Linear HHeH³⁺ along a magnetic field of 4.7e9 T

Nuclei of charges 1, 2 and 1 are fixed on the z axis at −0.3, 0 and 0.3, at distances r₁, r₂ and r₃ from the electron. In atomic units the nonrelativistic electron has H = ½(p + A)² − 10000 − 1/r₁ − 2/r₂ − 1/r₃, with A = 10000(−y, x, 0), so B = 20000, and the lowest Landau level is at 0. In the 3D continuum, enclose E, the lowest level with L_z = −1.

Bounds, including those on constants and percentages, are rounded outwards (lower ones down, upper ones up), as are the least and greatest depths. Gaps and percentages come from the printed numbers.

A share 0.014 of p²/2 holds the united charge's level n = 2 at −2/0.014, and lowers the Landau level by 20000(1 − √0.986) ≈ 140.5, so E ≥ −284.

The Landau level n costs 20000n. Let Vₙ(z) be the attraction's element between levels 0 and n. A unit charge at the origin has V₀ = 100·[(1 − 2ζ²)g + 2ζ]/2, with ζ = 100·|z| and g = √π exp(ζ²) erfc ζ. That peaks at ½√(10000π) ≤ 88.7, where (Vₙ/V₀)² = 1/8, 3/64 and 25/1024 for n = 1, 2, 3, and falls as 1/|z| − 0.0001/|z|³. On n ≥ 1, a computed matrix norm gives 1/r ≤ 0.73n√B, so the attraction uses at most 4·0.73/√20000 ≤ 0.021 of those levels' cost. Completing the square on them puts E between the lowest levels of the 1D wells V₀ (of all the nuclei) and
  W = V₀ + Y/0.979,  Y = Σ Vₙχₙ over all n ≥ 1.
Freezing z gives χₙ = Vₙ/(20000n), and Schur's test allows the smoothed χₙ = (20000n + ½p_z²)⁻¹Vₙ. The table's Y is summed from unrounded Vₙ.
z | axial attraction | V₀ | V₁ | V₂ | frozen Y | smoothed Y
0 | ∞ | 184 | 62.7 | 38 | 0.26 | 0.19
0.15 | 22.2 | 22.1 | 0.0624 | 4.9e-4 | 1.9e-7 | 2.0e-7
0.3 | ∞ | 96.9 | 31.3 | 19 | 0.066 | 0.048
0.3025 | 408 | 93.0 | 27.7 | 16 | 0.048 | 0.039
0.305 | 208 | 85.5 | 21.7 | 11 | 0.028 | 0.025
0.31 | 108 | 70.2 | 12.3 | 4.6 | 0.0082 | 0.0092
0.32 | 57.9 | 49.4 | 4.22 | 0.91 | 9.1e-4 | 0.0012
0.35 | 27.3 | 26.5 | 0.484 | 0.029 | 1.2e-5 | 1.3e-5
0.5 | 10.3 | 10.2 | 0.0100 | 4.0e-5 | 5.0e-9 | 5.0e-9

The nodes of u″ = −q²u, q² = 2(depth + ε), count the levels below ε. Take ε = −70.4 with the frozen W's greatest depth in each step, and ε = −36.8 with V₀'s least. Start from u′(0) = 0, by symmetry, and carry q and u′/u unrounded.
z | greatest | q | final u′/u | least | q | final u′/u
0 to 0.006 | 185 | 15.1 | −1.38 | 154 | 15.3 | −1.41
0.006 to 0.012 | 155 | 13.0 | −2.42 | 120 | 12.9 | −2.43
0.012 to 0.019 | 121 | 10.1 | −3.18 | 92.7 | 10.6 | −3.27
0.019 to 0.027 | 93 | 6.72 | −3.63 | 72.7 | 8.47 | −3.95
0.027 to 0.04 | 73 | 2.28 | −3.89 | 54 | 5.87 | −4.64
0.04 to 0.06 | 54.2 | 5.69i | −3.51 | 39.3 | 2.24 | −5.22
0.06 to 0.09 | 39.5 | 7.86i | −1.89 | 29.2 | 3.90i | −5.65
0.09 to 0.17 | 29.4 | 9.06i | 4.28 | 21.4 | 5.55i | −5.79
0.17 to 0.28 | 50.5 | 6.31i | 5.73 | 21.4 | 5.55i | −6.41
0.28 to 0.31 | 97.1 | 7.31 | 3.49 | 50.3 | 5.20 | −8.97
Beyond 0.31 the depths 70.3 and 0 add a node if u′/u < −0.447 and −8.58. With 0 and 1 nodes in z > 0, −70.4 ≤ E ≤ −36.8.

With fine steps, and χ₁ to χ_N smoothed and used in the trial f(z)(|0⟩ + Σχₙ|n⟩):
N | lower | upper | gap/binding | seconds
0 | −45.053 | −45.035 | 0.040% | 0.8
1 | −45.0515 | −45.0457 | 0.013% | 0.8
3 | −45.0513 | −45.0474 | 0.0087% | 0.8
10 | −45.0512 | −45.0478 | 0.0075% | 0.8
40 | −45.0512 | −45.0478 | 0.0075% | 0.8
Relative gaps use the electron's binding energy at the best upper bound, 45.0478, or about 1230 eV. The adiabatic approximation, which keeps V₀ alone, has its level between −45.0387 and −45.0357. So the fine steps account for a gap of at most 0.0067%, and that approximation misses between 0.020% and 0.035% of the binding. The binding energy is overstated 6.3 times by the shared kinetic energy.

The adiabatic state has ⟨V₀⟩ ≈ 57.5 and √⟨z²⟩ ≈ 0.128 (uncertified), and rms distance from the axis √(4/20000) ≈ 0.0141.

At spacing R the nuclei repel with (9/2)/R:
R | E from | to | total from | to
0.075 | −74.522 | −74.516 | −14.522 | −14.516
0.15 | −58.294 | −58.289 | −28.294 | −28.289
0.225 | −49.705 | −49.700 | −29.705 | −29.700
0.3 | −45.052 | −45.047 | −30.052 | −30.047
0.45 | −41.083 | −41.079 | −31.083 | −31.079
0.6 | −39.634 | −39.630 | −32.134 | −32.130
1.2 | −37.847 | −37.842 | −34.097 | −34.092
These points don't bracket a minimum. A lone He⁺ with L_z = −1 has its lowest level between −36.167 and −36.163, below every total here.